Completing the square for a Coulomb-plus-linear potential in three dimensions

(a) A particle in three dimensions has H = −∇² + V with V = r − 10/r (ħ²/2m = 1). E₀ is its lowest energy. Bound E₀ from below by factorizing H, and from above by a trial state.
(b) E₀ is its lowest energy with angular momentum ℓ = 1. The rest is as in (a).
(c) E₀ is its lowest energy with angular momentum ℓ = 2. The rest is as in (a).

Bounds are rounded outwards (lower ones down, upper ones up). Gaps, and the percentages by which bounds miss, come from the rounded numbers as printed.

(a) The ground state has no node, so work among radial states. Here ∇²ψ = ψ″ + 2ψ′/r, with weight r².

For real W(r), integrating ‖ψ′ + Wψ‖² by parts gives H = A†A + U, with A = d/dr + W and U = V + div W − W², where div W = W′ + 2W/r (it is enough to treat ψ that vanish near r = 0). As A†A ≥ 0, E₀ ≥ inf U, and a number lies under U if the difference can be written with no negative term.

With W = a, U = r − a² + (2a − 10)/r, and inf U is largest near a = 5.02. For W = 251/50,
  div W = 251/(25r) and W² = 63001/2500
  U = r − 63001/2500 + 1/(25r)
  r(U + 12401/500) = r² − 249r/625 + 1/25 = (r − 1/5)² + r/625 ≥ 0
so E₀ ≥ −12401/500 = −24.802.

Upper bound. The mean energy of any trial state is at least E₀. The state ψ = e^(−ar) has ⟨rⁿ⁺¹⟩/⟨rⁿ⟩ = (n + 3)/(2a), and kinetic energy a². So ⟨H⟩ = a² + 3/(2a) − 10a, which has a minimum near a = 5.03, and a = 5 gives E₀ ≤ 25 + 3/10 − 50 = −247/10 = −24.7.

So −24.802 ≤ E₀ ≤ −24.700, a gap of 0.40% of the kinetic energy (25.3). Numerically (uncertified) E₀ ≈ −24.7012. On the same scale the lower bound misses it by 0.40%, and the upper by 0.0047%. In the numerical state, ⟨A†A⟩ makes up under 1% of E₀ + 12401/500 and ⟨U + 12401/500⟩ the rest.

(b) Writing ψ = rYf(r), with Y a spherical harmonic, makes f a radial function in 5 dimensions, with ∇²f = f″ + 4f′/r and weight r⁴.

For real W(r), integrating ‖f′ + Wf‖² by parts gives H = A†A + U, with A = d/dr + W and U = V + div W − W², where div W = W′ + 4W/r (it is enough to treat f that vanish near r = 0).

With W = a, U = r − a² + (4a − 10)/r, and inf U is largest near a = 2.64. For W = 8/3,
  div W = 32/(3r) and W² = 64/9
  U = r − 64/9 + 2/(3r)
  r(U + 11/2) = r² − 29r/18 + 2/3 = (r − 29/36)² + 23/1296 ≥ 0
so E₀ ≥ −11/2 = −5.5.

Upper bound. The state f = e^(−ar) has ⟨rⁿ⁺¹⟩/⟨rⁿ⟩ = (n + 5)/(2a), and kinetic energy a². So ⟨H⟩ = a² + 5/(2a) − 5a, which has a minimum near a = 2.67, and a = 8/3 gives E₀ ≤ 64/9 + 15/16 − 40/3 = −761/144 < −5.2847.

So −5.5000 ≤ E₀ ≤ −5.2847, a gap of 3.0% of the kinetic energy (7.14). Numerically (uncertified) E₀ ≈ −5.29037. On the same scale the lower bound misses it by 2.9%, and the upper by 0.079%. In the numerical state, ⟨A†A⟩ makes up 2% of E₀ + 11/2 and ⟨U + 11/2⟩ the other 98%.

(c) Writing ψ = r²Yf(r), with Y a spherical harmonic, makes f a radial function in 7 dimensions, with ∇²f = f″ + 6f′/r and weight r⁶.

For real W(r), integrating ‖f′ + Wf‖² by parts gives H = A†A + U, with A = d/dr + W and U = V + div W − W², where div W = W′ + 6W/r (it is enough to treat f that vanish near r = 0).

With W = a, U = r − a² + (6a − 10)/r, and inf U is largest near a = 2.03. For W = 2,
  div W = 12/r and W² = 4
  U = r − 4 + 2/r
  r(U + 20/17) = r² − 48r/17 + 2 = (r − 24/17)² + 2/289 ≥ 0
so E₀ ≥ −20/17 > −1.177.

Upper bound. Take f = φ = r^(1/3) e^(−7r/3), so that f′/φ = 1/(3r) − 7/3. Averaging over the normalized φ², ⟨rⁿ⁺¹⟩/⟨rⁿ⟩ = (3n + 23)/14, so ⟨1/r²⟩ = 49/85, ⟨1/r⟩ = 7/10 and ⟨r⟩ = 23/14. Then
  kinetic = ⟨49/9 − 14/(9r) + 1/(9r²)⟩ = 49/9 − 49/45 + 49/765 = 1127/255
  potential = ⟨r − 10/r⟩ = 23/14 − 7 = −75/14
and E₀ ≤ 1127/255 − 75/14 = −3347/3570 < −0.937.

So −1.177 ≤ E₀ ≤ −0.937, a gap of 5.6% of the kinetic energy (4.27). Numerically (uncertified) E₀ ≈ −0.9435. On the same scale the lower bound misses it by 5.5%, and the upper by 0.15%. In the numerical state, ⟨A†A⟩ makes up 8% of E₀ + 20/17 and ⟨U + 20/17⟩ the other 92%.